Second-order bounds on the dipole moment μ_z of 2-pyrone

2-Pyrone, C₅H₄O₂, is the planar ring O–C(O)–CH–CH–CH–CH, numbered 1 to 6 in that order, with O7 on C2. The ring atoms lie on a circle in the yz plane, with z pointing from its centre to O1 and numbers increasing from +z towards +y, and outside bonds are radial. It has O1–C2 = 1.39, C2–C3 = 1.47, C3–C4 = 1.36, C4–C5 = 1.44, C5–C6 = 1.36, C6–O1 = 1.33, C2–O7 = 1.20 and C–H = 1.09 Å. Ĥ is the Coulomb Hamiltonian of 8 π electrons (42 more are frozen) in 7 orbitals: π₁² π₂² π₃² π₄² of Hartree–Fock (RHF) in cc-pVDZ, and the 3 virtual π combinations closest to the STO-3G space. Its rounded integrals define a finite-basis problem, not the continuum one. Energies are in Eh, with totals counted from E(RHF) = −341.398 Eh. The Fock levels are π₁ −0.665 (57% on O1), π₂ −0.517 (50% on O7), π₃ −0.456 (35% on C4), π₄ −0.330 (28% on C3), π₅ 0.162 (30% on C4), π₆ 0.251 (32% on C2) and π₇ 0.402. Percentages are uncertified weights of orbitals on atoms and, below, of vectors in excitations i → a of the RHF determinant (only the largest are listed).

ψ is the lowest of 490 ¹A′ states (in Cs), and A is the dipole moment μ_z, Σqz over all charges q, about the centre of nuclear charge (in D). Operators are projected on these states. Enclose ⟨A⟩ in ψ with a width quadratic in the error of the trial states φ: configuration interaction truncated by excitation rank. A sharp floor under the second level may be used. Bounds are rounded outwards. Widths are taken from the printed bounds; other table entries, intermediate steps and diagnostics use unrounded values.

As exceptions, shares of the width and ratios quoted in the text come from the printed numbers. The bound s on the sine of φ's angle to ψ is rounded up.

The one-electron matrix of A has the rounded eigenvalues −5.67, −5.2, −2.6, −2.42, 3.79, 4.75, 7.67, and the frozen electrons add 2.68. Filling the unrounded ones from either end with 4 pairs gives A₋ = −29.1 ≤ A ≤ A₊ = 30.3. The second ¹A′ level (75% π₄ → π₅), rounded down, is β = 0.216. A verified Cholesky factorization of Ĥ − β plus a rank-one term proves that only ψ lies below it (this step needs the whole matrix, and is not timed below). Let E and a be the means in φ, r = (Ĥ − E)φ, σ = ‖r‖ and f = (A − a)φ. By Temple and Eckart, the sine of φ's angle to ψ is at most s = σ/√(σ² + (β − E)²).

For x ⊥ φ, subtracting [Ĥ, |x⟩⟨φ| − |φ⟩⟨x|] from A leaves ⟨A⟩ unchanged since ψ is an eigenstate (the hypervirial theorem). In φ, the mean becomes a′ = a − 2⟨r, x⟩ and the spread ρ = ‖f − Kx‖, where K is Ĥ − E projected off φ. Splitting ψ along and across φ then puts ⟨A⟩ between a′ ∓ 2sρ + s²(A∓ − a′ ∓ 2σ‖x‖), and solving Kx ≈ f removes the term linear in s.

CISDTQ has E = −0.0714 and σ = 0.01219, so s = 0.01219/√(0.01219² + 0.2874²) ≈ 0.0424. It has a = −2.935, ‖f‖ = 5.109 and ⟨r, f⟩ = 7.24×10⁻⁸. On f, K has mean 0.44804 and root mean square 0.45574, so the best multiple is x = (0.44804/0.45574²) f = 2.16 f, with ρ = 5.109×√(1 − (0.44804/0.45574)²) ≈ 0.935. With x minimizing ρ among m vectors f, Kf, …:
m | ms | ρ | ‖x‖ | a′ | 2sρ | lower | upper
0 | – | 5.11 | 0 | −2.935 | 0.433 | −3.42 | −2.44
1 | 3 | 0.935 | 11.0 | −2.935 | 0.0792 | −3.07 | −2.79
2 | 10 | 0.445 | 11.5 | −2.934 | 0.0377 | −3.02 | −2.83
4 | 17 | 0.150 | 11.7 | −2.935 | 0.0127 | −3.00 | −2.86
8 | 25 | 0.0244 | 11.8 | −2.935 | 0.00207 | −2.99 | −2.87
16 | 34 | 0.000240 | 11.8 | −2.935 | 2.04×10⁻⁵ | −2.99 | −2.87

At m = 8 the bounds are −2.935 − 0.00207 − 0.00180×(26.17 + 0.29) and −2.935 + 0.00207 + 0.00180×(33.23 + 0.29). The two terms in ρ are then 3.5% of the width, against 88% at m = 0. The last x is 48% π₄ → π₆, 32% π₃ → π₅ and 4.3% π₄ → π₅, and its largest contributions to a′ − a are 0.00036 (π₂² π₃² π₄ → π₅² π₆ π₇²), −0.00025 (π₂² π₃ π₄² → π₅² π₆ π₇²) and 0.00021 (π₁ π₂ π₃² π₄ → π₅² π₆ π₇²).

Diagonalization gives −2.935, from which these errors are counted. Each row uses the first m within 15% of its best width, and the last column divides its width by 0.158, the distance from RHF's −3.093 to the uncertified true −2.935 (A₋ or A₊ marks a bound no better than that):
φ | dimension | σ | s | error of a | of the last a′ | width at m = 0 | m used | lower | upper | relative width
RHF | 1 | 0.245 | 0.751 | −0.16 | −0.0028 | 52 | 1 | −26 | 24 | 320
CISD | 91 | 0.0791 | 0.269 | −0.023 | −0.0024 | 10 | 4 | −5.1 | −0.2 | 31
CISDT | 255 | 0.0745 | 0.254 | −0.013 | −0.0016 | 9.2 | 4 | −4.9 | −0.5 | 28
CISDTQ | 420 | 0.0122 | 0.0424 | −0.00040 | −3.7×10⁻⁵ | 0.98 | 8 | −2.99 | −2.87 | 0.76
CISDTQ5 | 480 | 0.0103 | 0.0360 | −0.00021 | −2.3×10⁻⁵ | 0.82 | 8 | −2.971 | −2.889 | 0.52

From CISD to CISDTQ5, s falls 7.5-fold, the plain width 12-fold and the corrected one 60-fold. The RHF value, −3.0927, is first excluded by CISDTQ, and CISDTQ5 proves that correlation in this space raises ⟨A⟩ by 0.121 to 0.204 D. ⟨A⟩ is negative, as CISD is the first to prove. Of the uncertified shift, 0.158, changes of occupation (chiefly π₂ −0.041, π₃ −0.050, π₄ −0.080, π₅ +0.084 and π₆ +0.060) supply 0.105. The other 0.053 is off-diagonal, A_pq times the density matrix, with its largest terms from π₄–π₆ (2×3.07×0.0181 ≈ 0.11), π₄–π₅ (2×0.705×(−0.0671) ≈ −0.095) and π₃–π₅ (2×2.72×0.00777 ≈ 0.042).